Traces of powers of H for the XY model in a field on a triangle

Each site has a spin ½ with Pauli matrices X, Y, Z, and a string is a product of these. From symmetries and four moments of the spectrum, bound the lowest eigenvalue E₀ of
  (a) H = −2X₁X₂ − 2X₁X₃ − 2X₂X₃ − Y₁Y₂ − Y₁Y₃ − Y₂Y₃ − 5Z₁ − 5Z₂ − 5Z₃
  (b) H = −X₁X₂ − X₁X₃ − X₂X₃ − Y₁Y₂ − Y₁Y₃ − Y₂Y₃ − Z₁ − Z₂ − Z₃

Bounds are rounded outwards (lower ones down, upper ones up). Percentages come from the rounded numbers as printed.

(a) Let τ be the trace divided by 8, which picks out the constant term. Then τ(H) = 0 and τ(H²) = 4 + 4 + 4 + 1 + 1 + 1 + 25 + 25 + 25 = 90. The commuting pairs give
  2(−2X₁X₂)(−2X₁X₃) = 8X₂X₃
  2(−2X₁X₂)(−2X₂X₃) = 8X₁X₃
  2(−2X₁X₂)(−Y₁Y₂) = −4Z₁Z₂
  2(−2X₁X₂)(−5Z₃) = 20X₁X₂Z₃
  2(−2X₁X₃)(−2X₂X₃) = 8X₁X₂
  2(−2X₁X₃)(−Y₁Y₃) = −4Z₁Z₃
  2(−2X₁X₃)(−5Z₂) = 20X₁Z₂X₃
  2(−2X₂X₃)(−Y₂Y₃) = −4Z₂Z₃
  2(−2X₂X₃)(−5Z₁) = 20Z₁X₂X₃
  2(−Y₁Y₂)(−Y₁Y₃) = 2Y₂Y₃
  2(−Y₁Y₂)(−Y₂Y₃) = 2Y₁Y₃
  2(−Y₁Y₂)(−5Z₃) = 10Y₁Y₂Z₃
  2(−Y₁Y₃)(−Y₂Y₃) = 2Y₁Y₂
  2(−Y₁Y₃)(−5Z₂) = 10Y₁Z₂Y₃
  2(−Y₂Y₃)(−5Z₁) = 10Z₁Y₂Y₃
  2(−5Z₁)(−5Z₂) = 50Z₁Z₂
  2(−5Z₁)(−5Z₃) = 50Z₁Z₃
  2(−5Z₂)(−5Z₃) = 50Z₂Z₃
so H² = 90 + 8X₂X₃ + 8X₁X₃ + 46Z₁Z₂ + 20X₁X₂Z₃ + 8X₁X₂ + 46Z₁Z₃ + 20X₁Z₂X₃ + 46Z₂Z₃ + 20Z₁X₂X₃ + 2Y₂Y₃ + 2Y₁Y₃ + 10Y₁Y₂Z₃ + 2Y₁Y₂ + 10Y₁Z₂Y₃ + 10Z₁Y₂Y₃. Pairing equal strings, τ(H³) = −2·8 − 2·8 − 2·8 − 2 − 2 − 2 = −54 and τ(H⁴) = 90² + 8² + 8² + 46² + 20² + 8² + 46² + 20² + 46² + 20² + 2² + 2² + 10² + 2² + 10² + 10² = 16152.

By Samuelson's inequality, a value taken by a fraction w of a list is within √(variance·(1/w − 1)) of its mean. With w = 1/8, E₀ ≥ −√(90·7) = −3√70 ≥ −25.0999.

The same inequality holds for the spectrum of (H − 4)². For (H − a)², the mean is τ(H²) + a² and the variance is τ(H⁴) − τ(H²)² − 4aτ(H³) + 4a²τ(H²). Here the mean is 90 + 16 = 106 and the variance is 16152 − 8100 + 864 + 5760 = 14676. So (E₀ − 4)² ≤ 106 + √(14676·7) = 106 + 2√25683, and E₀ ≥ −16.6524.

The best mixed state proportional to (H − b)² has as its energy the lower root of τ(H²)x² − τ(H³)x − τ(H²)². From 90x² + 54x − 8100 = 0, E₀ ≤ −9.7915. To do better, take the state with Z₁ = Z₂ = Z₃ = 1. Only products of the fixed strings have nonzero means, so ⟨X₁X₂⟩ = ⟨X₁X₃⟩ = ⟨X₂X₃⟩ = ⟨Y₁Y₂⟩ = ⟨Y₁Y₃⟩ = ⟨Y₂Y₃⟩ = 0. This gives ⟨H⟩ = −5 − 5 − 5 = −15.

Hence −16.6524 ≤ E₀ ≤ −15, a gap of 11% of the trial energy's depth below the spectrum's mean (at 0). Numerically (uncertified) E₀ ≈ −15.2111, so the lower bound has 87% of the slack.

(b) Here τ(H²) = 1 + 1 + 1 + 1 + 1 + 1 + 1 + 1 + 1 = 9. The commuting pairs give
  2(−X₁X₂)(−X₁X₃) = 2X₂X₃
  2(−X₁X₂)(−X₂X₃) = 2X₁X₃
  2(−X₁X₂)(−Y₁Y₂) = −2Z₁Z₂
  2(−X₁X₂)(−Z₃) = 2X₁X₂Z₃
  2(−X₁X₃)(−X₂X₃) = 2X₁X₂
  2(−X₁X₃)(−Y₁Y₃) = −2Z₁Z₃
  2(−X₁X₃)(−Z₂) = 2X₁Z₂X₃
  2(−X₂X₃)(−Y₂Y₃) = −2Z₂Z₃
  2(−X₂X₃)(−Z₁) = 2Z₁X₂X₃
  2(−Y₁Y₂)(−Y₁Y₃) = 2Y₂Y₃
  2(−Y₁Y₂)(−Y₂Y₃) = 2Y₁Y₃
  2(−Y₁Y₂)(−Z₃) = 2Y₁Y₂Z₃
  2(−Y₁Y₃)(−Y₂Y₃) = 2Y₁Y₂
  2(−Y₁Y₃)(−Z₂) = 2Y₁Z₂Y₃
  2(−Y₂Y₃)(−Z₁) = 2Z₁Y₂Y₃
  2(−Z₁)(−Z₂) = 2Z₁Z₂
  2(−Z₁)(−Z₃) = 2Z₁Z₃
  2(−Z₂)(−Z₃) = 2Z₂Z₃
so H² = 9 + 2X₂X₃ + 2X₁X₃ + 2X₁X₂Z₃ + 2X₁X₂ + 2X₁Z₂X₃ + 2Z₁X₂X₃ + 2Y₂Y₃ + 2Y₁Y₃ + 2Y₁Y₂Z₃ + 2Y₁Y₂ + 2Y₁Z₂Y₃ + 2Z₁Y₂Y₃. Pairing equal strings, τ(H³) = −2 − 2 − 2 − 2 − 2 − 2 = −12 and τ(H⁴) = 9² + 2² + 2² + 2² + 2² + 2² + 2² + 2² + 2² + 2² + 2² + 2² + 2² = 129.

With w = 1/8, E₀ ≥ −√(9·7) = −3√7 ≥ −7.9373.

The same inequality holds for the spectrum of H². For H², the variance is τ(H⁴) − τ(H²)². Here the mean is 9 and the variance is 129 − 81 = 48. So E₀² ≤ 9 + √(48·7) = 9 + 4√21, and E₀ ≥ −5.2279.

From 9x² + 12x − 81 = 0, E₀ ≤ −2/3 − √85/3 ≤ −3.7398. To do better, take the state (unnormalized, with Z = 1 on ↑):
  |↑↑↓⟩ + |↑↓↑⟩ + |↓↑↑⟩ on sites 1, 2 and 3, with ⟨Z₁⟩ = ⟨Z₂⟩ = ⟨Z₃⟩ = 1/3, ⟨X₁X₂⟩ = ⟨X₁X₃⟩ = ⟨Y₁Y₂⟩ = ⟨Y₁Y₃⟩ = ⟨X₂X₃⟩ = ⟨Y₂Y₃⟩ = 2/3
This gives ⟨H⟩ = −2/3 − 2/3 − 2/3 − 2/3 − 2/3 − 2/3 − 1/3 − 1/3 − 1/3 = −5.

Hence −5.2279 ≤ E₀ ≤ −5, a gap of 4.6% of the trial energy's depth below the spectrum's mean (at 0). Numerically E₀ ≈ −5.0000, so the lower bound has all of the slack.